Staging in an intercalation compound, with V₂, V₃, V₄, W and μ

Each gallery of an infinite layered host is empty or full, n = 0 or 1, and full galleries must be at least 2 apart. The energy is the sum over i of w = V₂nᵢ₋₂nᵢ + V₃nᵢ₋₃nᵢ + V₄nᵢ₋₄nᵢ + Wnᵢ₋₄nᵢ₋₂nᵢ − μnᵢ. Bound the least energy per gallery, E₀, over all sequences, for (V₂, V₃, V₄, W, μ) = (3, 3, 1, 1, 5), (2, 3, 2, 2, 5) and (4, −4, −1, 2, 8).

A sequence is a walk v → v′ on 8 states, the last four symbols, and w(x) is the cost of appending x, with × if that is forbidden. For any function u, u(v′) − u(v) telescopes, so E₀ ≥ min [w + u(v′) − u(v)] over all steps. Any cycle's mean cost is an upper bound, and the best u reaches the minimum mean cycle.

For (3, 3, 1, 1, 5), no step is cheaper than appending 1 to 0000, so E₀ ≥ −5. Howard's policy iteration chooses one step p from each state, at first the cheapest. It keeps the best cycle, reroutes the states that miss it, and solves u(v) = w − (cycle mean) + u(v′) along p. The next round takes the steps of least w + u(v′). The table gives each round's p, after rerouting, and its u.

v | w(0) | w(1) | p₁ | u₁ | p₂ | u₂
0000 | 0 | −5 | 1 | −17/5 | 1 | 0
0001 | 0 | × | 0 | 4/5 | 0 | 4
0010 | 0 | −2 | 1 | 0 | 1 | 3
0100 | 0 | −2 | 1 | −2/5 | 0 | 2
0101 | 0 | × | 0 | 6/5 | 0 | 4
1000 | 0 | −4 | 1 | −12/5 | 0 | 1
1001 | 0 | × | 0 | 4/5 | 0 | 4
1010 | 0 | 0 | 0 | 2/5 | 0 | 3

Gaps are relative to the full range of the energy per gallery, from the minimum to the maximum mean cycle, 1.
Round 1: repeating (10010) gives E₀ ≤ −4/5. The worst step, 0100 → 1000, gives E₀ ≥ −12/5 + 2/5 = −2, a gap of 120%.
Round 2: repeating (1010000) gives E₀ ≤ −1. Take u = u₂. Then no excess Δ = w + u(v′) − u(v) + 1 is negative:

v | u | Δ(0) | Δ(1)
0000 | 0 | 1 | 0
0001 | 4 | 0 | ×
0010 | 3 | 0 | 0
0100 | 2 | 0 | 1
0101 | 4 | 0 | ×
1000 | 1 | 0 | 0
1001 | 4 | 0 | ×
1010 | 3 | 0 | 2

Δ vanishes along 0001 → 0010 → 0100 → 1000 → 0001, which repeats (0001), which is stage 4, so E₀ = (V₄ − μ)/4 = −1. Other cycles, such as (00001) and (000101), have no excess either. In all, 9 steps on 7 states lie on such cycles. The largest eigenvalue of their adjacency matrix is the root 1.2965 of x⁷ − x³ − x² − x − 1, whose logarithm, 0.260, is the residual entropy per gallery. Now vary μ alone. As E₀ is concave, certificates at the crossings and limits (not shown) prove the whole table.

a ground state | E₀ | range
(0) | 0 | μ ≤ 0
(00001) | −μ/5 | 0 ≤ μ ≤ 5
(000101) | (2 − μ)/3 | 5 ≤ μ ≤ 8
(00101) | (6 − 2μ)/5 | 8 ≤ μ ≤ 13
(01) | (5 − μ)/2 | μ ≥ 13

For (2, 3, 2, 2, 5), no step is cheaper than appending 1 to 0000, so E₀ ≥ −5.

v | w(0) | w(1) | p₁ | u₁ | p₂ | u₂ | p₃ | u₃
0000 | 0 | −5 | 1 | −3 | 1 | −3 | 1 | 0
0001 | 0 | × | 0 | 1 | 0 | 1 | 0 | 27/7
0010 | 0 | −3 | 1 | 0 | 1 | 0 | 1 | 19/7
0100 | 0 | −2 | 1 | 0 | 1 | 0 | 0 | 16/7
0101 | 0 | × | 0 | 2 | 0 | 2 | 0 | 32/7
1000 | 0 | −3 | 1 | −1 | 0 | −2 | 0 | 8/7
1001 | 0 | × | 0 | 1 | 0 | 1 | 0 | 27/7
1010 | 0 | 1 | 0 | 1 | 0 | 1 | 0 | 24/7

Gaps are relative to the full range, 23/14.
Round 1: repeating (10010) gives E₀ ≤ −1. The worst step, 1000 → 0000, gives E₀ ≥ −3 + 1 = −2, a gap of 61%.
Round 2: repeating (10010) gives E₀ ≤ −1. The worst step, 0100 → 1000, gives E₀ ≥ −2, a gap of 61%.
Round 3: repeating (1010000) gives E₀ ≤ −8/7. Take u = u₃. Then no excess Δ = w + u(v′) − u(v) + 8/7 is negative:

v | u | Δ(0) | Δ(1)
0000 | 0 | 8/7 | 0
0001 | 27/7 | 0 | ×
0010 | 19/7 | 5/7 | 0
0100 | 16/7 | 0 | 5/7
0101 | 32/7 | 0 | ×
1000 | 8/7 | 0 | 6/7
1001 | 27/7 | 0 | ×
1010 | 24/7 | 0 | 23/7

Δ vanishes along 0101 → 1010 → 0100 → 1000 → 0000 → 0001 → 0010 → 0101, which repeats (0000101), with spacings 5 and 2, so E₀ = (V₂ − 2μ)/7 = −8/7. No other cycle ties. A cheapest fault, …(0000101) 00101 (0000101)…, pays 5/7 on 0100 → 1001. Now vary μ alone.

a ground state | E₀ | range
(0) | 0 | μ ≤ 0
(00001) | −μ/5 | 0 ≤ μ ≤ 10/3
(0000101) | (2 − 2μ)/7 | 10/3 ≤ μ ≤ 25/4
(00101) | (5 − 2μ)/5 | 25/4 ≤ μ ≤ 20
(01) | (6 − μ)/2 | μ ≥ 20

For (4, −4, −1, 2, 8), no step is cheaper than appending 1 to 0100, so E₀ ≥ −4 − 8 = −12.

v | w(0) | w(1) | p₁ | u₁ | p₂ | u₂
0000 | 0 | −8 | 1 | −15/2 | 1 | 0
0001 | 0 | × | 0 | −1 | 0 | 4
0010 | 0 | −4 | 1 | −5/2 | 0 | 0
0100 | 0 | −12 | 1 | −23/2 | 1 | −4
0101 | 0 | × | 0 | 0 | 0 | 4
1000 | 0 | −9 | 1 | −17/2 | 1 | −1
1001 | 0 | × | 0 | −1 | 0 | 4
1010 | 0 | −3 | 1 | −3/2 | 0 | 0

Gaps are relative to the full range, 4.
Round 1: repeating (01) gives E₀ ≤ −3/2. The worst step, 1010 → 0100, gives E₀ ≥ −23/2 + 3/2 = −10, a gap of 213%.
Round 2: repeating (010) gives E₀ ≤ −4. Take u = u₂. Then no excess Δ = w + u(v′) − u(v) + 4 is negative:

v | u | Δ(0) | Δ(1)
0000 | 0 | 4 | 0
0001 | 4 | 0 | ×
0010 | 0 | 0 | 4
0100 | −4 | 7 | 0
0101 | 4 | 0 | ×
1000 | −1 | 5 | 0
1001 | 4 | 0 | ×
1010 | 0 | 0 | 5

Δ vanishes along 1001 → 0010 → 0100 → 1001, which repeats (001), which is stage 3, so E₀ = (V₃ − μ)/3 = −4. No other cycle ties. A cheapest fault, …(001) 01001 (001)…, pays 4 on 0010 → 0101. Now vary μ alone.

a ground state | E₀ | range
(0) | 0 | μ ≤ −4
(001) | (−4 − μ)/3 | −4 ≤ μ ≤ 20
(00101) | −2μ/5 | 20 ≤ μ ≤ 25
(01) | (5 − μ)/2 | μ ≥ 25